The saturation field of the Hubbard model with correlated hopping on the zigzag ladder

Spin-½ electrons move on an infinite one-dimensional lattice. The bonds are of two types:
  α (first neighbours): j–(j+1)
  β (second neighbours): j–(j+2)
Each site has four bonds.

  H = Σ_bonds [−t T_ij + κ(X_ij + X_ji)] + Σ_sites U d_i,

with T_ij = Σ_σ (c†_iσ c_jσ + h.c.), n_i = n_i↑ + n_i↓, d_i = n_i↑ n_i↓ and X_ij = Σ_σ (c†_iσ c_jσ + h.c.) n_i,−σ. Here t = 1, κ = 0.4 and U = 16. There is n = 1 electron per site. A field adds −ω times the total Sᶻ. What is the least ω = ω_c at which the state with all spins up is a ground state?

Bounds are rounded outwards (lower ones down, upper ones up), and Lanczos's values of Δ up. Percentages come from the printed bounds.

A lower bound on ω_c. The polarized state cannot hop, and is an eigenstate of H with energy 0 per site. If one flipped spin changes H by Δ, a dilute gas of them wins for ω < −Δ. Apply S⁻_i, summed over the cells R with phase exp(ikR) at k = π. Lanczos's recursion from this state has the diagonal elements 0, 16.8, 1112/65, ≈16.979, ≈16.938 and squared couplings 2.88, 2.08, 1844/845, ≈2.3416. Numbers marked ≈ are rounded from exact fractions, which the later steps use. Two vectors give Δ = 8.4 − √(70.56 + 2.88) ≤ −0.1697, and further ones −0.1709, −0.1709 and −0.1709.
A larger basis has every configuration, up to translation, that H reaches in a few steps from a flip within one site. With 49 of them, the lowest Δ is about 0.000 at k = 0, −0.056 at π/6, −0.175 at π/3, −0.262 at π/2, −0.273 at 7π/12, −0.261 at 2π/3, −0.204 at 5π/6 and −0.171 at π. At k = 7π/12, the best of 13 values scanned, the proved bounds are:
steps | configurations | ω_c is at least
1 | 5 | 0.2699
2 | 9 | 0.2727
Going on to 49 configurations adds nothing at this precision.
The flip can also fall apart. A hole at k = 7π/12 changes H by at most −2.2496, and a distant down electron at k = 0 by at most 15.2000, which together prove nothing.

An upper bound. Spread the terms of one cell of H − ωSᶻ − μ Σ n_i over equivalent places in a cluster operator h, or in several (I, II, …). The whole is then a positive sum of symmetric copies of these, so if all spins up is lowest in each, it is an exact ground state. The table has the least ω for which this was proved, with each type of term's total shared equally and with the shares optimized. In equal sharing, each of several clusters counts once for every symmetric copy that it has per cell.
row | sites | bonds | equal weights | optimized | excess over 0.2727 | seconds
(a) | 0 1; 0 2 | 1α; 1β | 1.330 | 1.330 | 388% | <0.1
(b) | 0 1 2 | 2α 1β | 0.856 | 0.535 | 96% | 0.2
(c) | 0 1 2 3 | 3α 2β | 0.504 | 0.444 | 63% | 0.6
(d) | 0 1 2 3 4 | 4α 3β | 0.481 | 0.321 | 18% | 0.7
(e) | 0 1 2 3 4 5 | 5α 4β | 0.434 | 0.293 | 7.4% | 2
(f) | 0 1 2 3 4 5 6 | 6α 5β | 0.409 | 0.283 | 3.8% | 8

Row (a), with sites numbered from 1 as listed, has bonds α 12 in I and β 12 in II. At ω = 1.33 and μ = 5, take
  h on I = −T_12 + 0.8(X_12 + X_21)/2 + 8(d_1 + d_2)/2 − 2.5(n_1 + n_2)/2 − 0.665(Sᶻ_1 + Sᶻ_2)/2.
  h on II = −T_12 + 0.8(X_12 + X_21)/2 + 8(d_1 + d_2)/2 − 2.5(n_1 + n_2)/2 − 0.665(Sᶻ_1 + Sᶻ_2)/2.
All spins up has −2.8325 and −2.8325. With Sᶻ lower by ½, 1, 3/2, … the lowest levels exceed that by about 0.42, 0.0001, 0.75, 0.67 on I; 0.42, 0.0001, 0.75, 0.67 on II. So ω_c ≤ 1.33.

Row (b) has bonds α 12 23, β 13. At ω = 0.54 and μ = 10.124, take
  h = −(T_12 + T_23)/2 − T_13 + 0.517(X_12 + X_32)/2 + 0.283(X_21 + X_23)/2 + 0.8(X_13 + X_31)/2 + 16.003(d_1 + d_3)/2 − 0.003 d_2 − 10.083(n_1 + n_3)/2 − 0.041 n_2 − 0.438(Sᶻ_1 + Sᶻ_3)/2 − 0.102 Sᶻ_2.
All spins up has −10.394. The levels exceed that by about 0.00003, 0.001, 0.003, 0.10, 0.44, 0.54. So ω_c ≤ 0.54. The table's 0.535 has a separate certificate, not shown, with less rounded coefficients.

Row (d) has bonds α 12 23 34 45, β 13 24 35. At ω = 0.33 and μ = 6.639, take
  h = −0.264(T_12 + T_45)/2 − 0.736(T_23 + T_34)/2 − 0.605(T_13 + T_35)/2 − 0.395 T_24 + 0.09(X_12 + X_54)/2 + 0.191(X_21 + X_45)/2 + 0.373(X_23 + X_43)/2 + 0.146(X_32 + X_34)/2 + 0.207(X_13 + X_53)/2 + 0.616(X_24 + X_42)/2 − 0.023(X_31 + X_35)/2 + 0.943(d_1 + d_5)/2 + 3.066(d_2 + d_4)/2 + 11.991 d_3 − 0.114(n_1 + n_5)/2 − 2.039(n_2 + n_4)/2 − 4.486 n_3 − 0.1(Sᶻ_1 + Sᶻ_5)/2 − 0.095(Sᶻ_2 + Sᶻ_4)/2 − 0.135 Sᶻ_3.
All spins up has −6.804. The levels exceed that by about 0.04, 0.002, 0.003, 0.02, 0.04, 0.05, 0.09, 0.11, 0.32, 0.33. So ω_c ≤ 0.33. The table's 0.321 has a separate certificate.

Row (e) has bonds α 12 23 34 45 56, β 13 24 35 46. At ω = 0.3 and μ = 8.779, take
  h = −0.039(T_12 + T_56)/2 − 0.627(T_23 + T_45)/2 − 0.334 T_34 − 0.203(T_13 + T_46)/2 − 0.797(T_24 + T_35)/2 − 0.053(X_12 + X_65)/2 + 0.026(X_21 + X_56)/2 + 0.362(X_23 + X_54)/2 + 0.321(X_32 + X_45)/2 + 0.144(X_34 + X_43)/2 − 0.06(X_13 + X_64)/2 + 0.493(X_24 + X_53)/2 − 0.071(X_31 + X_46)/2 + 0.438(X_35 + X_42)/2 + 0.077(d_1 + d_6)/2 + 1.821(d_2 + d_5)/2 + 14.102(d_3 + d_4)/2 + 0.014(n_1 + n_6)/2 − 1.659(n_2 + n_5)/2 − 7.134(n_3 + n_4)/2 − 0.046(Sᶻ_1 + Sᶻ_6)/2 − 0.087(Sᶻ_2 + Sᶻ_5)/2 − 0.167(Sᶻ_3 + Sᶻ_4)/2.
All spins up has −8.929. The levels exceed that by about 0.0008, 0.001, 0.002, 0.009, 0.02, 0.03, 0.04, 0.05, 0.13, 0.15, 0.28, 0.30. So ω_c ≤ 0.3. The table's 0.293 has a separate certificate.

Row (f) is best, and equal weights reach only 0.409. Result: 0.2727 ≤ ω_c ≤ 0.283. So no larger complex can lie more than 0.0103 per flip below the best of the trial states. The upper bound comes from row (f), by a separate certificate that is not shown.